From DQG towards DQG+T1+T2, one inequality at a time: doublet BeB, (5e, 8o)

The bond length is set to 1.97 Å. H is the Coulomb Hamiltonian of 5 electrons in the 8 natural orbitals of a ²B₁ CASSCF/cc-pVDZ solution, with 2 inner orbitals (2 a₁) kept full. This finite model is defined by its integrals in double precision, and its lower bounds say nothing about the continuum.

Orbitals (C2v labels; main atomic weights):
1 (a₁): σ; B 2s 66%, Be 2s 23%
2 (a₁): nonbonding σ; Be 2s 43%, B 2s 28%
3 (b₁): π; B 2p 85%, Be 2p 14%
4 (a₁): mixed σ; B 2p 50%, Be 2p 27%
5 (b₂): B 2pπ
6 (b₁): π*; Be 2p 81%, B 2p 15%
7 (b₂): Be 2pπ
8 (a₁): σ*; Be 2p 60%, B 2p 15%, non-valence 10%

The determinant Φ with occupations |22100000⟩ and unpaired spins up lies at −39.0845 hartree. E is H's lowest doublet eigenvalue, in millihartree (mEh) from there, and −E will be called the correlation energy. Starting from the DQG lower bound, how much does each short violated inequality of type T1 or T2 buy?

Energy bounds are rounded outwards (lower ones down, upper ones up). The gaps and percentages that follow come from the printed numbers.

⟨H⟩ is linear in the one- and two-electron density matrices (the moments), so its minimum under conditions that every state obeys is a lower bound, here certified in interval arithmetic. The minimizing moments are called the optimum. With annihilators a, occupations n = a†a and their total N, ⟨B†B⟩ ≥ 0 for any linear combination B of monomials aa (D), a†a† (Q) or a†a (G). For aaa (T1) or a†aa (T2), the three-electron terms cancel in ⟨B†B + BB†⟩ ≥ 0. With S_z = S = 1/2, the sum rules are ⟨X(N↑ − 3)⟩ = ⟨X(N↓ − 2)⟩ = ⟨XS₊⟩ = 0 for X = 1 or a†a.

Full CI (252 ²B₁ functions) gives a state Ψ with the leading weights |22100000⟩ 0.782, |20120000⟩ 0.113, |21010100⟩ 0.019, |21110000⟩ 0.018, |11101010⟩ 0.011, |02102000⟩ 0.010 and occupations 1.931, 1.667, 0.980, 0.285, 0.051, 0.046, 0.023, 0.017. Another doublet lies only about 19 mEh higher, so an optimum may resemble a mixture of states more than Ψ. Ψ proves E ≤ −107.492 and is numerically exact, so a lower bound's gap to that is its own slack. DQG gives E ≥ −129.2, a gap of 20% of the correlation energy, and DQG+T1+T2 gives E ≥ −108.992 (1.4%, in 6.8 s). Each step below finds a few monomials that expose a violation in the last optimum, imposes the condition on all their combinations (a small block of its matrix), and minimizes again. Progress is given as a share of the way from DQG to DQG+T1+T2. Moments are uncertified, and those of the DQG optimum include the occupations 1.891, 1.627, 0.853, 0.348, 0.162, 0.059, 0.036, 0.026.

Step 1. The optimum violates T2 on orbitals 1 [σ], 2 [nonbonding σ], 5 [B 2pπ] and 7 [Be 2pπ]. Take B₁ = a†₁↓a₇↑a₁↑ and B₂ = a†₂↓a₅↑a₁↑ (braces are anticommutators).
rounded mean of | Ψ | DQG
{B₁†, B₁} = n₁↑(1−n₁↓)n₇↑ + (1−n₁↑)n₁↓(1−n₇↑) = n₁↓ − n₁↑n₁↓ + n₁↑n₇↑ − n₁↓n₇↑ | 0.015 | 0.011
{B₂†, B₂} = n₁↑(1−n₂↓)n₅↑ + (1−n₁↑)n₂↓(1−n₅↑) | 0.010 | 0.000
{B₁†, B₂} = −[n₁↑ + (1−n₁↑)]a†₂↓a†₇↑a₅↑a₁↓ = −a†₂↓a†₇↑a₅↑a₁↓ | 0.005 | 0.016
In the last column B₂ has a mean square of about zero, which by Cauchy–Schwarz leaves no room for such a cross term. For B = B₁ − B₂, ⟨B†B + BB†⟩ = 0.011 + 0.000 − 2×0.016 = −0.021, against 0.015 in Ψ. Then E ≥ −129.1, up by 0.1, and 0.5% of the way.

Step 2. The optimum violates T2 on orbitals 1 [σ], 2 [nonbonding σ] and 4 [mixed σ]. For B = a†₁↓a₄↑a₂↑, {B†, B} = (1−n₁↓)n₂↑n₄↑ + n₁↓(1−n₂↑)(1−n₄↑) = n₁↓ − n₁↓n₂↑ − n₁↓n₄↑ + n₂↑n₄↑ has the mean 0.016 in Ψ, but −0.004 in that optimum. Then E ≥ −129.1, with no visible gain.

Step 3. The optimum violates T2 on orbitals 1 [σ] and 2 [nonbonding σ]. For B = a†₁↓a₂↑a₁↑, {B†, B} = n₁↑(1−n₁↓)n₂↑ + (1−n₁↑)n₁↓(1−n₂↑) = n₁↓ − n₁↑n₁↓ + n₁↑n₂↑ − n₁↓n₂↑ has the mean 0.007 in Ψ, but −0.005 in that optimum. Then E ≥ −129.1, with no visible gain.

Step 4. The optimum violates T2 on orbitals 1 [σ], 2 [nonbonding σ] and 4 [mixed σ]. Take B₁ = a†₁↓a₄↑a₂↑ and B₂ = a†₁↓a₂↑a₁↑.
rounded mean of | Ψ | after step 3
{B₁†, B₁} = (1−n₁↓)n₂↑n₄↑ + n₁↓(1−n₂↑)(1−n₄↑) = n₁↓ − n₁↓n₂↑ − n₁↓n₄↑ + n₂↑n₄↑ | 0.016 | 0.000
{B₂†, B₂} = n₁↑(1−n₁↓)n₂↑ + (1−n₁↑)n₁↓(1−n₂↑) | 0.007 | 0.000
{B₁†, B₂} = −[(1−n₁↓)n₂↑ − n₁↓(1−n₂↑)]a†₄↑a₁↑ = (n₁↓ − n₂↑)a†₄↑a₁↑ | 0.002 | 0.010
In the last column B₁ has a mean square of about zero, which by Cauchy–Schwarz leaves no room for such a cross term. For B = B₁ − B₂, ⟨B†B + BB†⟩ = 0.000 + 0.000 − 2×0.010 = −0.020, against 0.019 in Ψ. Then E ≥ −128.9, up by 0.2, and 1.5% of the way.

Step 5. The optimum violates T2 on orbitals 1 [σ], 2 [nonbonding σ] and 4 [mixed σ]. Take B₁ = a†₁↓a₄↑a₁↑ and B₂ = a†₁↓a₄↑a₂↑.
rounded mean of | Ψ | after step 4
{B₁†, B₁} = n₁↑(1−n₁↓)n₄↑ + (1−n₁↑)n₁↓(1−n₄↑) = n₁↓ − n₁↑n₁↓ + n₁↑n₄↑ − n₁↓n₄↑ | 0.011 | 0.008
{B₂†, B₂} = (1−n₁↓)n₂↑n₄↑ + n₁↓(1−n₂↑)(1−n₄↑) | 0.016 | 0.001
{B₁†, B₂} = [(1−n₁↓)n₄↑ − n₁↓(1−n₄↑)]a†₁↑a₂↑ = −(n₁↓ − n₄↑)a†₁↑a₂↑ | 0.001 | 0.009
In the last column the cross term's size exceeds the Cauchy–Schwarz limit √(0.008×0.001) = 0.003. For B = B₁ − B₂, ⟨B†B + BB†⟩ = 0.008 + 0.001 − 2×0.009 = −0.009, against 0.025 in Ψ. Then E ≥ −128.9, with no visible gain.

Step 6. The optimum violates T2 on orbitals 2 [nonbonding σ], 3 [π], 4 [mixed σ], 6 [π*] and 8 [σ*]. Take B₁ = a†₃↓a₄↑a₃↑, B₂ = a†₃↓a₆↑a₂↑ and B₃ = a†₈↓a₆↑a₃↑.
rounded mean of | Ψ | after step 5
{B₁†, B₁} = n₃↑(1−n₃↓)n₄↑ + (1−n₃↑)n₃↓(1−n₄↑) = n₃↓ − n₃↑n₃↓ + n₃↑n₄↑ − n₃↓n₄↑ | 0.123 | 0.110
{B₂†, B₂} = n₂↑(1−n₃↓)n₆↑ + (1−n₂↑)n₃↓(1−n₆↑) | 0.017 | 0.012
{B₃†, B₃} = n₃↑n₆↑(1−n₈↓) + (1−n₃↑)(1−n₆↑)n₈↓ | 0.012 | 0.001
{B₁†, B₂} = [(1−n₃↓) + n₃↓]a†₃↑a†₄↑a₆↑a₂↑ = a†₃↑a†₄↑a₆↑a₂↑ | −0.038 | −0.039
{B₁†, B₃} = [n₃↑ + (1−n₃↑)]a†₄↑a†₈↓a₆↑a₃↓ = a†₄↑a†₈↓a₆↑a₃↓ | −0.002 | −0.004
{B₂†, B₃} = −[n₆↑ + (1−n₆↑)]a†₂↑a†₈↓a₃↓a₃↑ = −a†₂↑a†₈↓a₃↓a₃↑ | −0.003 | −0.006
For B = B₁ + 2B₂ + 2B₃, the last column gives ⟨B†B + BB†⟩ = 0.110 + 4×0.012 + 4×0.001 − 4×0.039 − 4×0.004 − 8×0.006 = −0.058, against 0.055 in Ψ. Then E ≥ −128.8, up by 0.1, and 2.0% of the way.

Step 7. The optimum violates T2 on orbitals 2 [nonbonding σ] and 8 [σ*]. For B = a†₈↓a₈↑a₂↑, {B†, B} = n₂↑n₈↑(1−n₈↓) + (1−n₂↑)(1−n₈↑)n₈↓ = n₈↓ + n₂↑n₈↑ − n₂↑n₈↓ − n₈↑n₈↓ has the mean 0.004 in Ψ, but −0.003 in that optimum. Then E ≥ −128.7, up by 0.1, and 2.5% of the way.

Step 8. The optimum violates T2 on orbitals 1 [σ], 2 [nonbonding σ] and 5 [B 2pπ]. Take B₁ = a†₅↑a₂↓a₁↓ and B₂ = a†₂↑a₅↓a₁↓.
rounded mean of | Ψ | after step 7
{B₁†, B₁} = n₁↓n₂↓(1−n₅↑) + (1−n₁↓)(1−n₂↓)n₅↑ = n₅↑ + n₁↓n₂↓ − n₁↓n₅↑ − n₂↓n₅↑ | 0.794 | 0.722
{B₂†, B₂} = n₁↓(1−n₂↑)n₅↓ + (1−n₁↓)n₂↑(1−n₅↓) | 0.013 | 0.002
{B₁†, B₂} = −[n₁↓ + (1−n₁↓)]a†₂↑a†₂↓a₅↓a₅↑ = −a†₂↑a†₂↓a₅↓a₅↑ | 0.059 | 0.060
In the last column the cross term's size exceeds the Cauchy–Schwarz limit √(0.722×0.002) = 0.038. For B = B₁ − 9B₂, ⟨B†B + BB†⟩ = 0.722 + 81×0.002 − 18×0.060 = −0.196, against 0.785 in Ψ. Then E ≥ −128.7, with no visible gain.

Some later steps, taken in the same way:
step | type | the block's lowest eigenvalue | E ≥ | of the way | gap over −E
10 | T2 | −0.0046 | −128.7 | 2.5% | 20%
15 | T2 | −0.0034 | −128.5 | 3.5% | 20%
20 | T2 | −0.0048 | −128.3 | 4.5% | 19%
30 | T2 | −0.0012 | −128.1 | 5.4% | 19%
40 | T2 | −0.0016 | −128.0 | 5.9% | 19%

At step 10, withdrawing the block of step 1, 2, 3, 4, 5, 6, 7 or 8 would cost 0.1, under 0.1, under 0.1, 0.1, under 0.1, 0.1, under 0.1 or under 0.1 mEh. After step 40, the whole matrices still have an eigenvalue of −0.015 in T1 and −0.031 in T2.